Ground-state phase diagram of the Ising model on the stacked triangular lattice

The infinite stacked triangular lattice consists of the integer points (x, y, z), with metric R² = x² + xy + y² + 2z². Each site has a spin σ = ±1, and H = Σ J σᵢσⱼ, counting each pair once, with couplings labelled by symmetry class.

class | R² | example | pairs per site
1 | 1 | (0,0,0) to (1,0,0) | 3
2 | 2 | (0,0,0) to (0,0,1) | 1
5 | 5 | (0,0,0) to (1,1,1) | 6

Bound the ground-state energy per site, E₀, for all real J₁, J₂ and J₅.

With spatial averages C = ⟨σᵢσⱼ⟩, the energy per site is E = 3J₁C₁ + J₂C₂ + 6J₅C₅. An inequality that holds in every state of a small cluster can be averaged over all the cluster's symmetry images. That makes it a linear constraint on these moments in any configuration, periodic or not. Below, a, b, c, … are the values on a cluster's sites, in order, and brackets give the classes of their pairs.

On the equilateral triangle a (0,0,0), b (1,0,0), c (0,1,0) [all pairs in class 1], ⟨(a+b+c)²⟩ = 3 + 6C₁ ≥ 1, as the sum is odd, so L₁ = 1 + 3C₁ ≥ 0.
On the tetrahedron a (1,1,0), b (1,0,0), c (0,0,0), d (0,0,1) [ab, bc in class 1; cd in 2; da in 5], one of a = b, b = c, c = d, d ≠ a must fail. Their failure rates obey 2(1 − C₁)/2 + (1 − C₂)/2 + (1 + C₅)/2 ≥ 1, or L₂ = 2 − 2C₁ − C₂ + C₅ ≥ 0.
On the tetrahedron a (0,0,0), b (1,0,0), c (1,1,0), d (0,0,1) [ab, bc in 1; da in 2; cd in 5], one of a = b, b = c, c = d, d ≠ a must fail. Their failure rates obey 2(1 − C₁)/2 + (1 − C₅)/2 + (1 + C₂)/2 ≥ 1, or L₃ = 2 − 2C₁ + C₂ − C₅ ≥ 0.
On the tetrahedron a (0,0,1), b (0,0,0), c (2,−1,1), d (1,1,0) [ab in 2; bc, cd, da in 5], one of a = b, b ≠ c, c ≠ d, d ≠ a must fail. Their failure rates obey (1 − C₂)/2 + 3(1 + C₅)/2 ≥ 1, or L₄ = 2 − C₂ + 3C₅ ≥ 0.
On the tetrahedron a (0,0,0), b (2,−1,1), c (1,1,0), d (0,0,1) [da in 2; ab, bc, cd in 5], one of a = b, b = c, c = d, d ≠ a must fail. Their failure rates obey 3(1 − C₅)/2 + (1 + C₂)/2 ≥ 1, or L₅ = 2 + C₂ − 3C₅ ≥ 0.

These, with the obvious 1 + C₂ ≥ 0 and 1 − C₂ ≥ 0, enclose a polytope with 8 vertices. As E is linear, its least value at a vertex bounds E₀ from below.

vertex | k with Lₖ = 0 | C₁ | C₂ | C₅ | E
I | 2, 3, 5 | 1 | 1 | 1 | 3J₁ + J₂ + 6J₅
II | 2, 3, 4 | 1 | −1 | −1 | 3J₁ − J₂ − 6J₅
III | 1, 4 | −1/3 | 1 | −1/3 | J₂ − J₁ − 2J₅
IV | 1, 5 | −1/3 | −1 | 1/3 | 2J₅ − J₁ − J₂
V | 1, 5 | −1/3 | 1 | 1 | J₂ + 6J₅ − J₁
VI | 2, 4 | 1/3 | 1 | −1/3 | J₁ + J₂ − 2J₅
VII | 3, 5 | 1/3 | −1 | 1/3 | J₁ − J₂ + 2J₅
VIII | 1, 4 | −1/3 | −1 | −1 | −J₁ − J₂ − 6J₅

Periodic structures realize these:
I: σ = +1 everywhere.
II: σ = −1 only where z ≡ 0 mod 2 (2-site cell).
III: σ = −1 only where y ≡ 0 mod 2 (2-site cell).
IV: σ = −1 only where y + z ≡ 0 mod 2 (2-site cell).
V: σ = −1 only where x − y ≡ 0 mod 3 (3-site cell).
VI: σ = −1 only where y ≡ 0, 1 mod 4 (4-site cell).
VII: σ = −1 only where y + 2z ≡ 0, 1 mod 4 (4-site cell).
VIII: σ = −1 only where 2x − 2y + 3z ≡ 0, 1, 2 mod 6 (6-site cell).

As all 8 are realized, the bound is always exact. A realized vertex is a ground state wherever no adjacent vertex (in brackets) is lower, for example:
II: J₂ + 6J₅ ≥ 0 (I), J₂ + 2J₅ ≥ J₁ (VI), 4J₅ ≥ J₁ (VII), J₁ ≤ 0 (VIII).
III: J₅ ≥ 0 (V), J₁ ≥ 0 (VI), J₂ + 2J₅ ≤ 0 (VIII).
IV: J₂ + 2J₅ ≥ 0 (V), J₁ ≥ 0 (VII), J₅ ≤ 0 (VIII).
V: J₁ ≥ 0 (I), J₅ ≤ 0 (III), J₂ + 2J₅ ≤ 0 (IV).
VI: J₁ + 4J₅ ≥ 0 (I), J₁ ≥ J₂ + 2J₅ (II), J₁ ≤ 0 (III).
VII: J₁ + J₂ + 2J₅ ≥ 0 (I), J₁ ≥ 4J₅ (II), J₁ ≤ 0 (IV).
VIII: J₁ ≥ 0 (II), J₂ + 2J₅ ≥ 0 (III), J₅ ≥ 0 (IV).

The last table starts from the box in which each moment has its own range, and admits the Lₖ by cluster size. It counts the region's vertices and those that a structure realizes. The searches whose results were kept took 1 s.

inequalities | vertices | realized | relative volume
none | 8 | 2 | 2.70
up to 3 sites | 8 | 4 | 1.80
up to 4 sites | 8 | 8 | 1.00